The saturation field of a Heisenberg magnet on an infinite decorated chain of three sites per cell

Site i has spin sᵢ and spin vector Sᵢ (ħ = 1). H is the sum of h over all shifts of the site numbers by multiples of 3. When −BΣᵢ Sᵢᶻ is added, the fully polarized state is a ground state exactly when B ≥ B*. Enclose B* for
  (a) h = S₁·S₂ + S₁·S₄ + S₂·S₃ + S₂·S₄ + S₃·S₅, with spin 3/2 on site 1; 1/2 on sites 2 and 3
  (b) h = S₁·S₂ + S₁·S₄ + S₂·S₃ + S₂·S₄ + S₃·S₅, with all spins 1/2
  (c) h = S₁·S₂ + S₁·S₄ + S₂·S₃ + S₂·S₄ + S₃·S₅, with spin 1 on site 1; 1/2 on sites 2 and 3
  (d) h = 4S₁·S₂ + 4S₁·S₄ + S₂·S₃ + 3S₂·S₄ + 4S₃·S₅, with spin 1 on site 1; 1/2 on sites 2 and 3

Bounds are rounded outwards (lower ones down, upper ones up). Percentages come from the rounded numbers as printed.

(a) Put nᵢ = sᵢ − Sᵢᶻ ≥ 0 and let J be the couplings. Counted from the polarized state, the energy is Σ Jnᵢnⱼ + Σ (B − Σⱼ Jsⱼ)nᵢ plus the transverse exchange. With |A|² = A†A, that exchange is the cross part of W/2, where
  W = |S₂⁺ + S₃⁺|² + |S₃⁺ + S₅⁺|² + |S₁⁺ + S₂⁺ + S₄⁺|² + translates.
The rest of W is Σ κᵢSᵢ⁻Sᵢ⁺, and Sᵢ⁻Sᵢ⁺ = nᵢ(2sᵢ + 1 − nᵢ) ≤ 2sᵢnᵢ. Both W and Σ Jnᵢnⱼ are nonnegative and can be dropped. So no number of flips lowers the energy once B ≥ Σⱼ Jsⱼ + κᵢsᵢ at every site:
site | Σⱼ Jsⱼ | κᵢ | field
1 | 4 | 1 + 1 = 2 | 7
2 | 4 | 1 + 1 + 1 = 3 | 11/2
3 | 1 | 1 + 1 = 2 | 2
So B* ≤ 7.

One magnon, made by Σ uᵢSᵢ⁻, lowers the energy if B < Σ Jsᵢsⱼ(uᵢ − uⱼ)²/Σ sᵢuᵢ². With u = (1, 0, 0), changing sign from cell to cell,
  B* ≥ [(3/2)·1² + (9/4)·2²]/[(3/2)·1²] = 7. The bounds meet, so B* = 7.

(b) Now
  W = (1/2)|S₂⁺ + 2S₃⁺|² + (1/2)|2S₃⁺ + S₅⁺|² + |S₁⁺ + S₂⁺ + S₄⁺|² + translates.
It is enough that B reach these fields:
site | Σⱼ Jsⱼ | κᵢ | field
1 | 2 | 1 + 1 = 2 | 3
2 | 2 | 1/2 + 1/2 + 1 = 2 | 3
3 | 1 | 2 + 2 = 4 | 3
So B* ≤ 3.

With u = (−1, 2, −1) in every cell,
  B* ≥ [3²]/[1² + (1/2)·2²] = 3. The bounds meet, so B* = 3.

(c) Now
  W = |S₂⁺ + S₃⁺|² + |S₃⁺ + S₅⁺|² + |S₁⁺ + S₂⁺ + S₄⁺|² + translates.
It is enough that B reach these fields:
site | Σⱼ Jsⱼ | κᵢ | field
1 | 3 | 1 + 1 = 2 | 5
2 | 3 | 1 + 1 + 1 = 3 | 9/2
3 | 1 | 1 + 1 = 2 | 2
So B* ≤ 5.

With u = (1, 0, 0), changing sign from cell to cell,
  B* ≥ [1² + 2²]/[1²] = 5. The bounds meet, so B* = 5.

(d) Now
  W = (1/4)|S₁⁺ + 4S₂⁺|² + |S₁⁺ + S₄⁺|² + |S₂⁺ + S₃⁺|² + 4|S₃⁺ + S₅⁺|² + 3|S₁⁺ + S₂⁺ + S₄⁺|² + translates.
It is enough that B reach these fields:
site | Σⱼ Jsⱼ | κᵢ | field
1 | 23/2 | 1/4 + 1 + 1 + 3 + 3 = 33/4 | 79/4
2 | 19/2 | 4 + 1 + 4 + 3 = 12 | 31/2
3 | 5/2 | 1 + 4 = 5 | 5
So B* ≤ 79/4.

With u = (7, −1, 0), changing sign from cell to cell,
  B* ≥ [2·8² + 4·14² + (5/4)·1² + (3/2)·6²]/[7² + (1/2)·1²] = 3869/198 ≥ 19.5404.

Hence 19.5404 ≤ B* ≤ 19.75, a gap of 1.1% of the lower bound.